A few dressed operators in place of all of T1 and T2: two B–C σ bonds and two C–H σ bonds of the molecule C₂H₇B (SMILES CBC)

The molecule C₂H₇B (SMILES CBC, with its heavy atoms numbered from the left). Bond lengths in Å: C1–B, B–C3 1.57; C1–H6, C3–H10 1.09. We keep 8 electrons in 8 localized RHF/6-31G orbitals, and freeze the other 16. Filled in the mean field: 1 = σ(C1–H6), 2 = σ(C3–H10), 3 = σ(C1–B), 4 = σ(B–C3). Empty: 5 = σ*(C1–H6), 6 = σ*(C3–H10), 7 = σ*(C1–B), 8 = σ*(B–C3).

H = Σ h_pq E_pq + ½ Σ (pq|rs)(E_pq E_rs − δ_qr E_ps), where E_pq = a_p†a_q + b_p†b_q, and a and b annihilate up and down electrons. Our bounds are for this finite model, defined by these rounded integrals, with h_pq = h_qp, (pq|rs) = (qp|rs) = (rs|pq) and all others zero. Repulsion integrals under 15 were replaced by their mean field. All energies are in millihartree.
h11 = −2791, h22 = −2791, h33 = −3155, h44 = −3155, h55 = −1950, h66 = −1950, h77 = −2266, h88 = −2266, h13 = −149, h14 = 21, h15 = −261, h17 = −47, h18 = −24, h23 = 21, h24 = −149, h26 = −261, h27 = 24, h28 = 47, h34 = −79, h35 = −51, h36 = −15, h37 = −20, h38 = −52, h45 = −15, h46 = −51, h47 = 52, h48 = 20, h56 = −7, h57 = −27, h58 = 37, h67 = −37, h68 = 27, h78 = 12
(11|11) = 668, (11|22) = 141, (11|33) = 412, (11|44) = 200, (11|55) = 627, (11|66) = 142, (11|77) = 392, (11|88) = 217, (22|22) = 668, (22|33) = 200, (22|44) = 412, (22|55) = 142, (22|66) = 627, (22|77) = 217, (22|88) = 392, (33|33) = 656, (33|44) = 332, (33|55) = 421, (33|66) = 202, (33|77) = 579, (33|88) = 358, (44|44) = 656, (44|55) = 202, (44|66) = 421, (44|77) = 358, (44|88) = 579, (55|55) = 636, (55|66) = 143, (55|77) = 402, (55|88) = 217, (66|66) = 636, (66|77) = 217, (66|88) = 402, (77|77) = 558, (77|88) = 382, (88|88) = 558
(13|13) = 21, (15|15) = 156, (17|17) = 17, (24|24) = 21, (26|26) = 156, (28|28) = 17, (35|35) = 22, (37|37) = 130, (38|38) = 15, (46|46) = 22, (47|47) = 15, (48|48) = 130, (57|57) = 18, (68|68) = 18, (78|78) = 24
(11|13) = 24, (11|18) = 24, (11|26) = 15, (11|35) = 25, (11|37) = 95, (11|48) = 29, (22|15) = 15, (22|24) = 24, (22|27) = −24, (22|37) = −29, (22|46) = 25, (22|48) = −95, (33|13) = 17, (33|15) = 98, (33|17) = 24, (33|26) = 27, (33|36) = 15, (33|37) = 43, (33|47) = −26, (33|48) = 69, (44|15) = 27, (44|24) = 17, (44|26) = 98, (44|28) = −24, (44|37) = −69, (44|38) = 26, (44|45) = 15, (44|48) = −43, (55|13) = 16, (55|18) = 22, (55|26) = 15, (55|35) = 18, (55|37) = 104, (55|47) = −16, (55|48) = 29, (66|15) = 15, (66|24) = 16, (66|27) = −22, (66|37) = −29, (66|38) = 16, (66|46) = 18, (66|48) = −104, (77|15) = 94, (77|17) = 18, (77|26) = 29, (77|37) = 23, (77|47) = −18, (77|48) = 74, (88|15) = 29, (88|26) = 94, (88|28) = −18, (88|37) = −74, (88|38) = 18, (88|48) = −23
(13|17) = 15, (13|35) = 19, (13|57) = 15, (15|37) = 43, (17|57) = 15, (24|28) = −15, (24|46) = 19, (24|68) = −15, (26|48) = −43, (28|68) = 15, (35|57) = 18, (37|48) = −23, (38|78) = −16, (46|68) = −18, (47|78) = 16

Can we bound the energy E of the lowest singlet to within 0.3 with a few well-chosen sums of cubic operators? The variational 2-RDM (two-electron reduced density matrix) lower bound, or bootstrap, is a semidefinite program. Its unknowns are the one- and two-body moments (expectation values), and it minimizes ⟨H⟩ under conditions that the true state meets. The moments that it finds, the minimizer, need not be those of any state. They can be taken real, and averaged over spin rotations. We start with the sum rules ⟨N⟩ = 8, ⟨E_pq N⟩ = 8⟨E_pq⟩ and ⟨S²⟩ = 0, and with ⟨O†O⟩ ≥ 0 for every O that removes two electrons (the P condition), adds two (Q) or moves one (G). The three-index conditions T1 and T2 are large, so we impose them only on a few chosen operators, such as eigenvectors of their matrices at the current minimizer. Each can give a separate inequality, or a row of a small matrix, which covers their combinations too. At each step we try further conditions, shortlist them by their results, and from that list keep the cheapest that meets the target, or else the cheapest that gains at least half as much as the best.

For orbital 1, say, α1 = a1†a1, β1 = b1†b1, α1′ = 1 − α1, n1 = E11, and m1 = 2 − n1. A configuration lists the number of electrons in each orbital. The upper bound comes from a trial state, here the lowest singlet eigenvector, at −14487.370. Its main configurations, with their weights rounded down, are 22220000 96.9%, 02222000 0.78%, 20220200 0.78%, 22020020 0.51%, 22200002 0.51%, 12121010 0.14%. Numbers are computed in floating point unless they are called proved. Proved bounds are rounded outwards. Unproved energies and gains can be off by 1 in their last digit, as we round them so that they add up. Working uses the printed numbers, an expectation value given without working uses the unrounded moments, and a 0 may be a small number rounded.

Step 1. P, Q and G give −14489.771, which leaves a gap of 2.401. We show a few of the moments, rounded, in units of 10⁻⁴. We mostly pick ones that differ a lot from the trial state's, or that a test below depends on.
moment | meaning | trial state | minimizer
m1m4 | holes in σ(C1–H6) times holes in σ(B–C3) | 2 | 114
m3n6 | holes in σ(C1–B) times electrons in σ*(C3–H10) | 3 | 114
m4n5 | holes in σ(B–C3) times electrons in σ*(C1–H6) | 3 | 114
m4n8 | holes in σ(B–C3) times electrons in σ*(B–C3) | 231 | 257
E43² | a pair from σ(C1–B) to σ(B–C3) | 17 | 47
E51² | a pair from σ(C1–H6) to σ*(C1–H6) | −1788 | −1829
E62² | a pair from σ(C3–H10) to σ*(C3–H10) | −1788 | −1829
Against the trial state, the minimizer changes the terms of H that move no electrons by +3.52. Among the others, it saves most on moving a pair from σ(C1–H6) to σ*(C1–H6) (−0.65), then a pair from σ(C3–H10) to σ*(C3–H10) (−0.65), then a pair from σ(C1–B) to σ*(C1–B) (−0.42).
With K = n5 + n6 + n7 + n8 electrons excited, ⟨K(K − 1)⟩/⟨K⟩ would be 1 for double excitations alone. It is 1.05 in the trial state and 2.61 in the minimizer, whose excitations come in larger bunches.

Erdahl's T1 condition is ⟨O†O + OO†⟩ ≥ 0 for any sum O of products of three annihilators. The three-body terms cancel. T2 is like T1, but for products of a creator followed by two annihilators.
We count one eigenvector for each spin multiplet, and mark the quartets with a star. T1's lowest eigenvalues are −23, −22, −22, −20, −20, −19, −19, −19, −18, −18, −18, −17, −17, −15. T2's lowest eigenvalues are −62, −61, −58, −57, −46, −46, −42, −41, −39, −37, −33, −31, −31, −30. The lowest eigenvector of T2 begins 0.33 b5†b5b1 + 0.33 b6†b6b2 + 0.32 a5†a5b1 + 0.32 a6†a6b2 + 0.29 a1†b1a1 + 0.29 a2†b2a2. These terms carry 59% of its weight, and on their own give ⟨O†O + OO†⟩ = 1740, so the small terms are what makes it negative.

To find the numbered tests, we scan thousands of simple three-index inequalities at the minimizer, and pick a few that it breaks, favouring short ones with a large estimated gain.

(1) This tests the amplitude for moving a pair from σ(C3–H10) to σ(B–C3) with the T1 operators u = a4b4a8, v = a2b2a8 and w = a3b3a8, writing (u,v) for ⟨u†v + vu†⟩.
(u,u) = ⟨α4β4α8 + α4′β4′α8′⟩ = ⟨α8 + α4′β4′ − α4′α8 − β4′α8⟩ = 69 + 61 − 68 − 60 = 2
(v,v) = ⟨α2β2α8 + α2′β2′α8′⟩ = ⟨α8 + α2′β2′ − α2′α8 − β2′α8⟩ = 69 + 87 − 17 − 22 = 117
(w,w) = ⟨α3β3α8 + α3′β3′α8′⟩ = ⟨α8 + α3′β3′ − α3′α8 − β3′α8⟩ = 69 + 61 − 29 − 28 = 73
(u,v) = ⟨a4†b4†b2a2⟩ = 28
(u,w) = ⟨a4†b4†b3a3⟩ = 24
(v,w) = ⟨a3†b3†b2a2⟩ = 1
For O = 5u − v − w, (O,O) = 25(2) + 117 + 73 − 10(28) − 10(24) + 2(1) = −278, which is impossible. The trial state gives 86.

T2′ extends T2 by letting each of its two squares add its own single annihilators, on any of the same orbitals, to O. Three sets in braces give the orbitals for each of O's three factors. Eigenvectors halfway to the trial state are taken at the mean of its moments and the minimizer's. Hastings's perturbative operators are [T, a_p] for empty p and [T†, a_p] for filled p, where T = ½ Σ (pi|qj) E_pi E_qj/(ε_i + ε_j − ε_p − ε_q), over filled i, j and empty p, q, has the double excitations of first-order perturbation theory, and ε is the diagonal of the Fock matrix.
A condition's cost is its number of Lagrange multipliers: one for an equation or inequality, and r(r + 1)/2 for each spin block with r rows, which makes 6304 for P, Q and G. Its gain is the rise in the bound when we add it and solve again.
To search for good orbitals for a type of condition, we estimate the gains of many choices, solve with up to three of the most promising, and list the best. Other candidates may just take the orbitals of a numbered test. In all we solve with 13 conditions, and list 12.
condition | cost | gain
lowest T1 eigenvector | 1 | 0.040
lowest T2 eigenvector | 1 | 0.222
(1) with any coefficients | 6 | 0.338
12 lowest T1 eigenvectors as separate inequalities | 12 | 0.139
12 lowest T2 eigenvectors as separate inequalities | 12 | 0.283
12 lowest T1 eigenvectors as one matrix | 78 | 0.178
12 lowest T2 eigenvectors as one matrix | 78 | 0.369
12 lowest T2 eigenvectors halfway to the trial state as one matrix | 78 | 0.561
24 lowest T1 eigenvectors as one matrix | 237 | 0.347
T2 on {2,3,4,6,7}†{4}{6,8} | 265 | 0.231
T2′ on the commutators [H, a_p] | 300 | 0.000
T2′ on the perturbative operators | 300 | 0.157
We keep (1) with any coefficients, and the gap falls to 2.063.

Step 2.
moment | meaning | trial state | minimizer
m1m4 | holes in σ(C1–H6) times holes in σ(B–C3) | 2 | 118
m3n7 | holes in σ(C1–B) times electrons in σ*(C1–B) | 231 | 253
m4n5 | holes in σ(B–C3) times electrons in σ*(C1–H6) | 3 | 120
E31² | a pair from σ(C1–H6) to σ(C1–B) | 26 | 58
E51² | a pair from σ(C1–H6) to σ*(C1–H6) | −1788 | −1831
⟨K(K − 1)⟩/⟨K⟩ is 2.43, against 1.05 in the trial state.

T1's lowest eigenvalues are −22, −20, −20, −19, −19, −18, −18, −17, −16, −16, −15, −15, −14, −14*. T2's lowest eigenvalues are −62, −60, −58, −55, −41, −39, −35, −34, −32, −31, −30, −30, −29, −28. The lowest eigenvector of T2 begins 0.47 b5†b5b1 + 0.45 a5†a5b1 + 0.41 a1†b1a1 − 0.30 a4†a7b1 − 0.29 b4†b7b1. These terms carry 77% of its weight, and on their own give ⟨O†O + OO†⟩ = 1708.

(2) This tests the amplitude for moving a pair from σ(C1–H6) to σ(C1–B) with the T1 operators u = a3b3a7 and v = a1b1a7.
(u,u) = ⟨α3β3α7 + α3′β3′α7′⟩ = ⟨α7 + α3′β3′ − α3′α7 − β3′α7⟩ = 68 + 59 − 67 − 59 = 1
(v,v) = ⟨α1β1α7 + α1′β1′α7′⟩ = ⟨α7 + α1′β1′ − α1′α7 − β1′α7⟩ = 68 + 87 − 17 − 22 = 116
(u,v) = ⟨a3†b3†b1a1⟩ = 29
For O = 5u − v, (O,O) = 25(1) + 116 − 10(29) = −149, which is impossible. The trial state gives 56.

We solve with 11 conditions, and list 10.
condition | cost | gain
lowest T1 eigenvector | 1 | 0.029
lowest T2 eigenvector | 1 | 0.136
(2) with any coefficients | 3 | 0.152
12 lowest T1 eigenvectors as separate inequalities | 12 | 0.112
12 lowest T2 eigenvectors as separate inequalities | 12 | 0.276
T2 on {5,7}†{5}{1,3} | 46 | 0.173
12 lowest T1 eigenvectors as one matrix | 78 | 0.155
12 lowest T2 eigenvectors as one matrix | 78 | 0.311
24 lowest T1 eigenvectors as one matrix | 237 | 0.308
24 lowest T2 eigenvectors as one matrix | 256 | 0.364
We keep the 12 lowest T2 eigenvectors as separate inequalities, and the gap falls to 1.787.

Step 3. The unit is now 10⁻⁵.
moment | meaning | trial state | minimizer
m3m4 | holes in σ(C1–B) times holes in σ(B–C3) | 62 | 478
m3n7 | holes in σ(C1–B) times electrons in σ*(C1–B) | 2311 | 2509
m4n7 | holes in σ(B–C3) times electrons in σ*(C1–B) | 77 | 472
E31² | a pair from σ(C1–H6) to σ(C1–B) | 263 | 612
E51² | a pair from σ(C1–H6) to σ*(C1–H6) | −17878 | −18191
⟨K(K − 1)⟩/⟨K⟩ is 1.44, against 1.05 in the trial state.

T1's lowest eigenvalues are −136, −112, −109, −105, −101, −99, −94, −89, −86, −78, −75, −72, −71, −71*. T2's lowest eigenvalues are −199, −191, −188, −180, −178, −176, −171, −168, −166, −158, −156, −155, −151, −146. The lowest eigenvector of T2 begins 0.32 b4†b7b3 − 0.27 b5†b5b1 − 0.25 a5†a5b1 + 0.19 b7†b7b5 + 0.18 b1†b5b1. These terms carry 31% of its weight, and on their own give ⟨O†O + OO†⟩ = 3439.

(3) This tests the amplitude for moving a pair from σ(C1–H6) to σ(C1–B) with the T1 operators u = a3b3a7, v = a1b1a7 and w = a4b4a7.
(u,u) = ⟨α3β3α7 + α3′β3′α7′⟩ = ⟨α7 + α3′β3′ − α3′α7 − β3′α7⟩ = 674 + 589 − 668 − 587 = 8
(v,v) = ⟨α1β1α7 + α1′β1′α7′⟩ = ⟨α7 + α1′β1′ − α1′α7 − β1′α7⟩ = 674 + 864 − 106 − 111 = 1321
(w,w) = ⟨α4β4α7 + α4′β4′α7′⟩ = ⟨α7 + α4′β4′ − α4′α7 − β4′α7⟩ = 674 + 600 − 130 − 106 = 1038
(u,v) = ⟨a3†b3†b1a1⟩ = 306
(u,w) = ⟨a4†b4†b3a3⟩ = 151
(v,w) = ⟨a4†b4†b1a1⟩ = −14
For O = 10u − 2v − w, (O,O) = 100(8) + 4(1321) + 1038 − 40(306) − 20(151) + 4(−14) = −8194, which is impossible. The trial state gives 1706.

We solve with 11 conditions, and list 10.
condition | cost | gain
lowest T1 eigenvector | 1 | 0.053
lowest T2 eigenvector | 1 | 0.092
(3) with any coefficients | 6 | 0.223
12 lowest T1 eigenvectors as separate inequalities | 12 | 0.130
12 lowest T2 eigenvectors as separate inequalities | 12 | 0.185
12 lowest T1 eigenvectors halfway to the trial state as one matrix | 67 | 0.506
12 lowest T1 eigenvectors as one matrix | 78 | 0.303
12 lowest T2 eigenvectors as one matrix | 78 | 0.251
T1 on {3,5}{1,3,5}{1,5,7} | 146 | 0.385
12 lowest T2 eigenvectors in one matrix with those kept | 300 | 0.315
We keep the 12 lowest T1 eigenvectors halfway to the trial state as one matrix, and the gap falls to 1.281.

Step 4.
moment | meaning | trial state | minimizer
m2n6 | holes in σ(C3–H10) times electrons in σ*(C3–H10) | 3387 | 3520
m3m4 | holes in σ(C1–B) times holes in σ(B–C3) | 62 | 594
m3n8 | holes in σ(C1–B) times electrons in σ*(B–C3) | 77 | 578
E42² | a pair from σ(C3–H10) to σ(B–C3) | 263 | 404
E51² | a pair from σ(C1–H6) to σ*(C1–H6) | −17878 | −18185
Against the trial state, the minimizer changes the terms of H that move no electrons by +2.23. Among the others, it saves most on moving a pair from σ(C1–H6) to σ*(C1–H6) (−0.48), then a pair from σ(C3–H10) to σ*(C3–H10) (−0.38), then a pair from σ(B–C3) to σ*(B–C3) (−0.34).
⟨K(K − 1)⟩/⟨K⟩ is 1.52, against 1.05 in the trial state.

T1's lowest eigenvalues are −155, −134, −121, −114, −109, −105, −99, −91, −86, −85, −76, −72, −69*, −61. T2's lowest eigenvalues are −232, −214, −197, −187, −180, −174, −173, −168, −164, −160, −156, −149, −146, −144. The lowest eigenvector of T2 begins 0.46 b4†b7b3 + 0.31 a4†a7b3 + 0.29 a5†a7b3 − 0.27 a7†b7a5 − 0.20 a5†b7a3. These terms carry 50% of its weight, and on their own give ⟨O†O + OO†⟩ = 4.

(4) This tests the amplitude for moving a pair from σ(C3–H10) to σ(B–C3) with the T1 operators u = a2b2a6 and v = a4b4a6.
(u,u) = ⟨α2β2α6 + α2′β2′α6′⟩ = ⟨α6 + α2′β2′ − α2′α6 − β2′α6⟩ = 924 + 839 − 915 − 845 = 3
(v,v) = ⟨α4β4α6 + α4′β4′α6′⟩ = ⟨α6 + α4′β4′ − α4′α6 − β4′α6⟩ = 924 + 579 − 93 − 115 = 1295
(u,v) = ⟨a4†b4†b2a2⟩ = 202
For O = 7u − v, (O,O) = 49(3) + 1295 − 14(202) = −1386, which is impossible. The trial state gives 182.

We solve with 11 conditions, and list 10.
condition | cost | gain
lowest T2 eigenvector | 1 | 0.041
(4) with any coefficients | 3 | 0.059
12 lowest T1 eigenvectors as separate inequalities | 12 | 0.073
12 lowest T2 eigenvectors as separate inequalities | 12 | 0.119
24 lowest T1 eigenvectors as separate inequalities | 24 | 0.091
12 lowest T1 eigenvectors as one matrix | 78 | 0.101
12 lowest T2 eigenvectors as one matrix | 78 | 0.152
T1 on {3,5}{1,3,5}{1,5,7} | 146 | 0.124
12 lowest T1 eigenvectors in one matrix with those kept | 277 | 0.163
12 lowest T2 eigenvectors in one matrix with those kept | 300 | 0.188
We keep the 12 lowest T2 eigenvectors as separate inequalities, and the gap falls to 1.162.

Step 5. The unit is now 10⁻⁴.
moment | meaning | trial state | minimizer
m3m4 | holes in σ(C1–B) times holes in σ(B–C3) | 6 | 44
m3n8 | holes in σ(C1–B) times electrons in σ*(B–C3) | 8 | 43
n6n8 | electrons in σ*(C3–H10) times electrons in σ*(B–C3) | 17 | 36
E51² | a pair from σ(C1–H6) to σ*(C1–H6) | −1788 | −1816
E86² | a pair from σ*(C3–H10) to σ*(B–C3) | 27 | 39
⟨K(K − 1)⟩/⟨K⟩ is 1.45, against 1.05 in the trial state.

T1's lowest eigenvalues are −11, −9.6, −8.7, −8.4, −8.0, −7.3, −7.0, −6.8, −6.5, −6.0, −5.8, −5.4*, −5.2, −5.0. T2's lowest eigenvalues are −17, −17, −16, −16, −15, −15, −13, −13, −12, −12, −12, −12, −11, −11.

(5) This tests the amplitude for moving two electrons from σ(B–C3) and σ*(C3–H10) to σ(C3–H10) and σ*(B–C3) with the T2 operators u = b8†a2a6, v = b6†a4a6 and w = b6†a2a8.
(u,u) = ⟨α2α6β8′ + α2′α6′β8⟩ = ⟨α6 − α2′α6 + α2′β8 − α6β8⟩ = 92 − 91 + 9 − 10 = 0
(v,v) = ⟨α4α6β6′ + α4′α6′β6⟩ = ⟨α6 − α4′α6 + α4′β6 − α6β6⟩ = 92 − 9 + 10 − 85 = 8
(w,w) = ⟨α2β6′α8 + α2′β6α8′⟩ = ⟨α8 + α2′β6 − α2′α8 − β6α8⟩ = 68 + 84 − 8 − 10 = 134
(u,v) = ⟨−a4†b8†b6a2⟩ = −4
(u,w) = ⟨−a8†b8†b6a6⟩ = −20
(v,w) = ⟨a2†a8†a6a4⟩ = 36
For O = 3u − 2v + w, (O,O) = 9(0) + 4(8) + 134 − 12(−4) + 6(−20) − 4(36) = −50, which is impossible. The trial state gives 15.6. Mixing in 50/65.6 ≈ 76% of the trial state would repair it, so alone it can close at most that much of the gap.

We solve with 11 conditions, and list 10.
condition | cost | gain
lowest T2 eigenvector | 1 | 0.049
(5) alone | 1 | 0.017
12 lowest T1 eigenvectors as separate inequalities | 12 | 0.046
12 lowest T2 eigenvectors as separate inequalities | 12 | 0.084
12 lowest T1 eigenvectors as one matrix | 67 | 0.067
12 lowest T2 eigenvectors as one matrix | 78 | 0.102
24 lowest T1 eigenvectors as one matrix | 205 | 0.112
12 lowest T1 eigenvectors in one matrix with those kept | 256 | 0.104
T2 on {2,4,6,8}†{6}{2,4,8} | 378 | 0.091
12 lowest T2 eigenvectors in one matrix with those kept | 666 | 0.175
We keep the 12 lowest T2 eigenvectors as one matrix, and the gap falls to 1.060.

Step 6. The unit is now 10⁻⁵.
moment | meaning | trial state | minimizer
m2n5 | holes in σ(C3–H10) times electrons in σ*(C1–H6) | 32 | 439
m2n6 | holes in σ(C3–H10) times electrons in σ*(C3–H10) | 3387 | 3495
n5n6 | electrons in σ*(C1–H6) times electrons in σ*(C3–H10) | 32 | 449
E42² | a pair from σ(C3–H10) to σ(B–C3) | 263 | 397
E51² | a pair from σ(C1–H6) to σ*(C1–H6) | −17878 | −18142
⟨K(K − 1)⟩/⟨K⟩ is 1.42, against 1.05 in the trial state.

T1's lowest eigenvalues are −108, −93, −85, −81, −71, −62, −56, −51, −48, −45, −41, −39, −37*, −36*. T2's lowest eigenvalues are −160, −141, −139, −134, −132, −124, −122, −119, −112, −105, −101*, −101, −98, −97. The lowest eigenvector of T2 begins 0.35 a5†b5a5 + 0.35 a2†a5b2 + 0.25 a6†a6b2 − 0.23 a5†b5a2 + 0.21 b6†b6b2. These terms carry 40% of its weight, and on their own give ⟨O†O + OO†⟩ = 295.

(6) This tests the amplitude for moving a pair from σ(C3–H10) to σ(B–C3) with the T1 operators u = a2b2a6, v = b2a6a8 and w = a4b4a6.
(u,u) = ⟨α2β2α6 + α2′β2′α6′⟩ = ⟨α6 + α2′β2′ − α2′α6 − β2′α6⟩ = 917 + 835 − 909 − 839 = 4
(v,v) = ⟨β2α6α8 + β2′α6′α8′⟩ = ⟨β2′ − β2′α6 − β2′α8 + α6α8⟩ = 919 − 839 − 84 + 72 = 68
(w,w) = ⟨α4β4α6 + α4′β4′α6′⟩ = ⟨α6 + α4′β4′ − α4′α6 − β4′α6⟩ = 917 + 570 − 75 − 90 = 1322
(u,v) = ⟨−a8†a2β2′ + a8†a2α6⟩ = −4 + (−5) = −9
(u,w) = ⟨a4†b4†b2a2⟩ = 199
(v,w) = ⟨a8†b2†b4a4⟩ = 1
For O = 8u + v − w, (O,O) = 64(4) + 68 + 1322 + 16(−9) − 16(199) − 2(1) = −1684, which is impossible. The trial state gives 140.

condition | cost | gain
lowest T1 eigenvector | 1 | 0.008
(6) with any coefficients | 6 | 0.048
12 lowest T1 eigenvectors as separate inequalities | 12 | 0.019
12 lowest T2 eigenvectors as separate inequalities | 12 | 0.019
12 lowest T2 eigenvectors as one matrix | 67 | 0.033
12 lowest T1 eigenvectors as one matrix | 78 | 0.037
24 lowest T2 eigenvectors as one matrix | 220 | 0.052
T1 on {2,4}{2,4,8}{4,6,7} | 259 | 0.098
12 lowest T1 eigenvectors in one matrix with those kept | 277 | 0.081
12 lowest T2 eigenvectors in one matrix with those kept | 1129 | 0.126
We keep T1 on {2,4}{2,4,8}{4,6,7}, and the gap falls to 0.962.

We stop here, at our limit of six steps.

These six additions cost 434, and fall short of the target. Leaving out each addition in turn would lose 0.074, 0.000, 0.613, 0.152, 0.087 and 0.098. For comparison, P, Q and G would leave 0.516 with all of T1 at a cost of 15792, or 0.026 with all of T2′ at a cost of 164856.

For the conditions that we kept, the Lagrange multipliers write H as a constant plus terms with nonnegative expectation values (a sum-of-squares certificate, too long to print). Rounding them and the trial state, checking in exact arithmetic and rounding the result outwards proves −14488.333 ≤ E ≤ −14487.369.
Evaluating the certificate in the trial state shows where the remaining gap is, rounded so as to add up: 0.051 in P, 0.066 in Q, 0.434 in G, 0.015 in (1) with any coefficients, 0.005 in step 2's addition, 0.136 in step 3's addition, 0.145 in step 4's addition, 0.093 in step 5's addition and 0.017 in T1 on {2,4}{2,4,8}{4,6,7}.